Consistent marginals for the spin-(1, ½) Heisenberg comb

Each cell n ∈ ℤ has spins aₙ and bₙ of lengths 1 and ½ (ħ = 1), and

H = Σₙ [aₙ·aₙ₊₁ + 2 aₙ·bₙ].

Bound the ground-state energy per cell, e, by requiring a cluster's density matrix to look translation invariant.

Gaps and percentages come from the printed, rounded numbers, unless stated otherwise.

On the consecutive sites a₁, b₁, a₂, b₂, a₃ (written a₁…a₃), sharing each term equally among its copies gives

K = (1/2) (a₁·a₂ + a₂·a₃) + a₁·b₁ + a₂·b₂,

whose translates add up to H. The lowest sectors of K begin at −2.522 for total spin 0 (4 multiplets), −3.0762 for 1 (9) and −1.983 for 2 (8). So e ≥ −3.0762 (bounds are verified and rounded outwards). Averaged over translations, the true state has the same reduced density matrix (marginal) on a₁b₁a₂ and a₂b₂a₃, and minimizing ⟨K⟩ under that condition raises the bound to −3.0487. To see what matters, each row below requires one more operator to have the same mean on all its copies in the cluster. Each was picked for its gain and simplicity, from up to 13 tried at that step.

operator | copies' means in the previous optimal density matrix | e ≥ | part of the full gain so far | lost if only this row is dropped (from unrounded values)
aₙ·bₙ | −0.98, −0.89 | −3.0518 | 89% | 8%
bₙ·aₙ₊₁ | 0.385, 0.409 | −3.0500 | 95% | 3%
{aₙ·aₙ₊₁, aₙ₊₁·bₙ} (anticommutator) | −1.456, −1.461 | −3.0500 | 95% | 5%
{bₙ·aₙ, aₙ·aₙ₊₁} (anticommutator) | 1.927, 1.943 | −3.0500 | 95% | 5%
(aₙ·aₙ₊₁)² | 2.106, 2.099 | −3.0487 | 100% | 4%

The multipliers of these conditions add terms that cancel between translates. Rounded, they give the certificate

K′ = 0.5 a₁·a₂ + 0.5 a₂·a₃ − 0.7 a₁·b₁ + 2.7 a₂·b₂ + 0.4 b₁·a₂ − 0.4 b₂·a₃ + 0.6 {a₁·a₂, a₂·b₁} − 0.6 {a₂·a₃, a₃·b₂} − 0.1 {b₁·a₁, a₁·a₂} + 0.1 {b₂·a₂, a₂·a₃} + 0.3 (a₁·a₂)² − 0.3 (a₂·a₃)².

The lowest sectors of K′ begin at −2.765 for total spin 0, −3.05012 for 1 and −3.033 for 2. So e ≥ −3.0502. The last row's −3.0487 uses the multipliers before rounding, in a separate certificate.

Matrix-product states of bond dimension χ give e ≤ −2.758 (χ = 2), −2.893 (χ = 4), −2.920 (χ = 8) and −2.924 (χ = 16 to 32). The best product state found has −2.000, so the correlation energy is about 0.924. The table's three lower bounds impose no condition, equal means for the terms of H, and equal marginals. The gap from the third to −2.924 is given relative to the correlation energy.

best cluster tried of each length | states | no condition | terms of H | marginals | gap | time
a₁b₁a₂ | 18 | −3.415 | −3.415 | −3.415 | 53% | 0.3 s
a₁…a₃ | 108 | −3.0762 | −3.051 | −3.0487 | 13% | 0.07 s
b₁…a₄ | 216 | −3.0762 | −3.051 | −3.034 | 12% | 0.09 s
b₁…b₄ | 432 | −3.077 | −3.038 | −3.015 | 9.8% | 0.1 s
a₁…b₄ | 1296 | −3.090 | −3.018 | −3.015 | 9.8% | 0.3 s
a₁…a₅ | 3888 | −3.015 | −2.972 | −2.970 | 5.0% | 5 s

Hence −2.970 ≤ e ≤ −2.924. The lower bound comes from the marginals on a₁…a₅, by a separate certificate that is not printed. On a₁…a₅, operators outside H close 4% of the gap left at −2.972.

uncertified mean | optimum on 5 spins | on 9 | trial state
aₙ·aₙ₊₁ | −1.155 | −1.077 | −1.041
aₙ·bₙ | −0.947 | −0.946 | −0.942
bₙ·aₙ₊₁ | 0.396 | 0.374 | 0.363
{aₙ·aₙ₊₁, aₙ₊₁·bₙ} | −1.451 | −1.418 | −1.401
{bₙ·aₙ, aₙ·aₙ₊₁} | 1.938 | 1.795 | 1.714
(aₙ·aₙ₊₁)² | 2.095 | 2.019 | 1.990

The optimum has entropy 1.59 bits on a₁…a₃ but 1.94 on a₁b₁a₂, a drop that no translation-invariant state can have. On a₁…a₅ the drop is 0.46 bits.

With coefficient g on O = aₙ·bₙ, equal marginals within a₁…b₄ and freshly optimized trial states with χ ≤ 16 give:

g | e ≥ | e ≤ | product state | gap | ⟨O⟩ at the optimum | in the trial state
0.5 | −1.711 | −1.637 | −1.250 | 19% | −0.681 | −0.674
1 | −2.102 | −2.021 | −1.500 | 16% | −0.853 | −0.839
2 | −3.015 | −2.924 | −2.000 | 9.8% | −0.949 | −0.942
3 | −3.979 | −3.883 | −2.500 | 6.9% | −0.975 | −0.971
4 | −4.960 | −4.861 | −3.000 | 5.3% | −0.985 | −0.983